Concavity in a coupling for the Ising model in a tilted field on a square

The bonds ⟨ij⟩ are 1–2, 1–4, 2–3, 3–4. With Pauli matrices, H = Σ J ZᵢZⱼ − Σ h Xᵢ − Σ b Zᵢ. Bound the lowest eigenvalue E(h) over the whole range given, and at its midpoint the ground-state mean O of dH/dh, which is −Σ Xᵢ.
  (a) J = −1; b = 2; 1 ≤ h ≤ 3
  (b) J = −1; b = 3; 3 ≤ h ≤ 5
  (c) J = −1; b = 1; 2 ≤ h ≤ 6

Bounds are rounded outwards (lower ones down, upper ones up). Percentages come from the rounded numbers as printed.

(a) No off-diagonal element is positive, so by Perron–Frobenius some ground state is nonnegative and has every symmetry. Up to the site permutations (1 2 3 4) and (1 3), the amplitudes (with their weights) are ψ₁ on ↑↑↑↑ (1), ψ₂ on ↓↑↑↑ (4), ψ₃ on ↓↓↑↑ (4), ψ₄ on ↓↑↓↑ (2), ψ₅ on ↓↓↓↑ (4), ψ₆ on ↓↓↓↓ (1). The weight w counts the configurations that share an amplitude. H is symmetric for the squared norm Σ wψ², and ⟨H⟩ = Σ wψ(Hψ)/Σ wψ². On the amplitudes, H acts as
  (Hψ)₁ = −12ψ₁ − 4hψ₂
  (Hψ)₂ = −hψ₁ − 4ψ₂ − 2hψ₃ − hψ₄
  (Hψ)₃ = −2hψ₂ − 2hψ₅
  (Hψ)₄ = −2hψ₂ + 4ψ₄ − 2hψ₅
  (Hψ)₅ = −2hψ₃ − hψ₄ + 4ψ₅ − hψ₆
  (Hψ)₆ = −4hψ₅ + 4ψ₆

For any positive ψ, the lowest level is a weighted average of the entry-by-entry ratios Hψ/ψ, as the overlap of ψ with that nonnegative ground state shows. So the least ratio is a lower bound (Barta). Barta's bound at the two ends:
  at h = 1, ψ = (39, 5, 1, 1, 1, 1) gives Hψ = (−488, −62, −12, −8, 0, 0) and E ≥ −488/39 ≥ −12.52
  at h = 3, ψ = (36, 13, 6, 5, 3, 2) gives Hψ = (−588, −211, −96, −76, −45, −28) and E ≥ −49/3 ≥ −16.34
A minimum of linear functions is concave, so in between E lies above the chord through these bounds: E ≥ −10.61 − 1.91h.

The trial state (15, 4, 1, 1, 0, 0) gives
  E ≤ [−2700 − 256 + 8 + (−240 − 288 − 32 − 16)h]/(225 + 64 + 4 + 2) = (−2948 − 576h)/295,
so −14.430 ≤ E(2) ≤ −13.89. The midpoint's ground state is a trial state at both ends, so E(midpoint ± s) ≤ E(midpoint) ± sO. Thus (−16.34 + 13.89) ≤ O ≤ (−13.89 + 12.52), or −2.450 ≤ O ≤ −1.370. Numerically (uncertified) E(2) ≈ −13.952 and O ≈ −1.899, so the range is 57% of |O|.

(b) Now
  (Hψ)₁ = −16ψ₁ − 4hψ₂
  (Hψ)₂ = −hψ₁ − 6ψ₂ − 2hψ₃ − hψ₄
  (Hψ)₃ = −2hψ₂ − 2hψ₅
  (Hψ)₄ = −2hψ₂ + 4ψ₄ − 2hψ₅
  (Hψ)₅ = −2hψ₃ − hψ₄ + 6ψ₅ − hψ₆
  (Hψ)₆ = −4hψ₅ + 8ψ₆

Barta's bound at the two ends:
  at h = 3, ψ = (48, 14, 5, 5, 2, 1) gives Hψ = (−936, −273, −96, −76, −36, −16) and E ≥ −39/2 = −19.5
  at h = 5, ψ = (56, 25, 13, 12, 7, 5) gives Hψ = (−1396, −620, −320, −272, −173, −100) and E ≥ −349/14 ≥ −24.93
The chord gives E ≥ −11.355 − 2.715h.

The trial state (14, 5, 2, 2, 1, 1) gives
  E ≤ [−3136 − 600 + 32 + 24 + 8 + (−280 − 400 − 96 − 48 − 28 − 4)h]/(196 + 100 + 16 + 8 + 4 + 1) = (−3672 − 856h)/325,
so −22.215 ≤ E(4) ≤ −21.83. The ends then give (−24.93 + 21.83) ≤ O ≤ (−21.83 + 19.5), or −3.100 ≤ O ≤ −2.330. Numerically E(4) ≈ −21.870 and O ≈ −2.679, so the range is 29% of |O|.

(c) Now
  (Hψ)₁ = −8ψ₁ − 4hψ₂
  (Hψ)₂ = −hψ₁ − 2ψ₂ − 2hψ₃ − hψ₄
  (Hψ)₃ = −2hψ₂ − 2hψ₅
  (Hψ)₄ = −2hψ₂ + 4ψ₄ − 2hψ₅
  (Hψ)₅ = −2hψ₃ − hψ₄ + 2ψ₅ − hψ₆
  (Hψ)₆ = −4hψ₅

Barta's bound at the two ends:
  at h = 2, ψ = (51, 17, 8, 6, 4, 3) gives Hψ = (−544, −180, −84, −60, −42, −32) and E ≥ −32/3 ≥ −10.67
  at h = 6, ψ = (56, 39, 32, 28, 27, 27) gives Hψ = (−1384, −966, −792, −680, −660, −648) and E ≥ −322/13 ≥ −24.77
The chord gives E ≥ −3.62 − 3.525h.

The trial state (13, 7, 5, 4, 4, 4) gives
  E ≤ [−1352 − 392 + 128 + 128 + (−364 − 756 − 440 − 176 − 288 − 64)h]/(169 + 196 + 100 + 32 + 64 + 16) = (−1488 − 2088h)/577,
so −17.720 ≤ E(4) ≤ −17.05. The ends then give (−24.77 + 17.05)/2 ≤ O ≤ (−17.05 + 10.67)/2, or −3.860 ≤ O ≤ −3.190. Numerically E(4) ≈ −17.075 and O ≈ −3.641, so the range is 18% of |O|.